Ground-state energy of soft matter in 4 dimensions with the Hertzian repulsion max(0, 1 − r/1.4)^(5/2)

Identical classical particles lie in 4 dimensions at mean density 1, with the pair energy v(r) = max(0, 1 − r/1.4)^(5/2). They may coincide. Bound e₀, the infimum of the energy per particle e over all periodic configurations, with any cell and any number of particles in it.

Bounds are rounded outwards (lower ones down, upper ones up) after allowing for numerical error, which can move even a round value. Unless stated otherwise, gaps come from the printed bounds.

Poisson summation gives, for any smooth and rapidly falling radial h,
e = [ĥ(0) − h(0)]/2 + ½ Σ n (v − h)(r) + ½ Σ m ĥ(k),
where n is the mean number of partners at distance r, m ≥ 0 is the Bragg intensity at |k| > 0 (1 for each reciprocal vector of a lattice), and transforms use exp(−2πik·x). The first term is Cohn and Kumar's bound if h ≤ v and ĥ ≥ 0. Numerically v̂(0) = 0.8080, and v̂ stays above −10⁻⁵ up to k = 4.

The best trial crystal from a wider scan, and four of its rivals, with each pair on a site costing v(0) = 1. Both v and e use the unrounded r, and e covers all shells, with the tail bounded.
crystal | per site | first three r (n) on other sites | v(r) | e, at most
D₄ | 1 | 1.189 (24), 1.682 (24), 2.06 (96) | 0.00880, 0, 0 | 0.10557
A₄* | 1 | 1.094 (10), 1.34 (20), 1.729 (20) | 0.0224, 0.000387, 0 | 0.1158
A₄ | 1 | 1.156 (20), 1.636 (30), 2.003 (60) | 0.0126, 0, 0 | 0.1262
D₄ | 2 | 1.414 (48), 2 (48), 2.449 (192) | 0, 0, 0 | 0.501
A₄ | 2 | 1.375 (40), 1.945 (60), 2.382 (120) | 4.13×10⁻⁵, 0, 0 | 0.501

A certificate of degree 3. With x = πr² and y = πk², the transform takes x, x², x³ times e⁻ˣ to 2 − y, 6 − 6y + y², 24 − 36y + 12y² − y³ times e⁻ʸ. So
h = (0.559 + 0.0761x + 0.0859x² − 0.0212x³) e⁻ˣ has
ĥ = (0.7178 + 0.1717y − 0.1685y² + 0.0212y³) e⁻ʸ.
Interval arithmetic proves h ≤ v and ĥ ≥ 0. It's nearly tight at r = 1.23 (v = 0.005138, h = 0.005046) and k = 1.23 (ĥ = 3.2×10⁻⁵). With ĥ(0) = 0.71780 it gives e₀ ≥ 0.079.

Higher degrees, verified in the same way, with the best of five widths. Gaps are relative to the upper bound. The shells (uncertified) are the first with a weight over 0.001 in the relaxed optimum, the cheapest n, m ≥ 0 that obey Poisson's formula to that degree. No configuration need have them.
degree | x/πr² | r (n) | k (m) | lower bound | gap | seconds (for that width)
3 | 1 | 1.227 (30.4) | 1.227 (30.4) | 0.0812 | 23% | 0.05
7 | 1 | 1.207 (26.9), 1.937 (101) | 1.206 (26.9), 1.938 (101) | 0.0954 | 9.6% | 0.07
15 | 1 | 1.204 (26.4), 1.893 (76.9), 2.325 (95.9) | 1.204 (26.4), 1.893 (76.9) | 0.09709 | 8.0% | 0.1
27 | 1 | 1.204 (26.4), 1.89 (75.8), 2.307 (89.4) | 1.204 (26.4), 1.89 (75.8) | 0.09715 | 8.0% | 0.2
41 | 1.5 | 1.204 (26.4), 1.89 (75.7), 2.306 (89.2) | 1.204 (26.4), 1.89 (75.7) | 0.09715 | 8.0% | 0.2
So 0.09715 ≤ e₀ ≤ 0.10557.

The gap, from unrounded values, shell by shell in the best trial state:
shell | n or m | share of gap
r = 1.189 | 24 | 0.7%
r = 1.682 | 24 | 45.4%
r = 2.06 | 96 | 7.3%
k = 1.189 | 24 | 3.3%
k = 1.682 | 24 | 35.8%
k = 2.06 | 96 | 6.7%
Farther shells supply 0.8%.

The last h also proves e₀ ≥ 0.372548ρ − 0.275398 at every density ρ.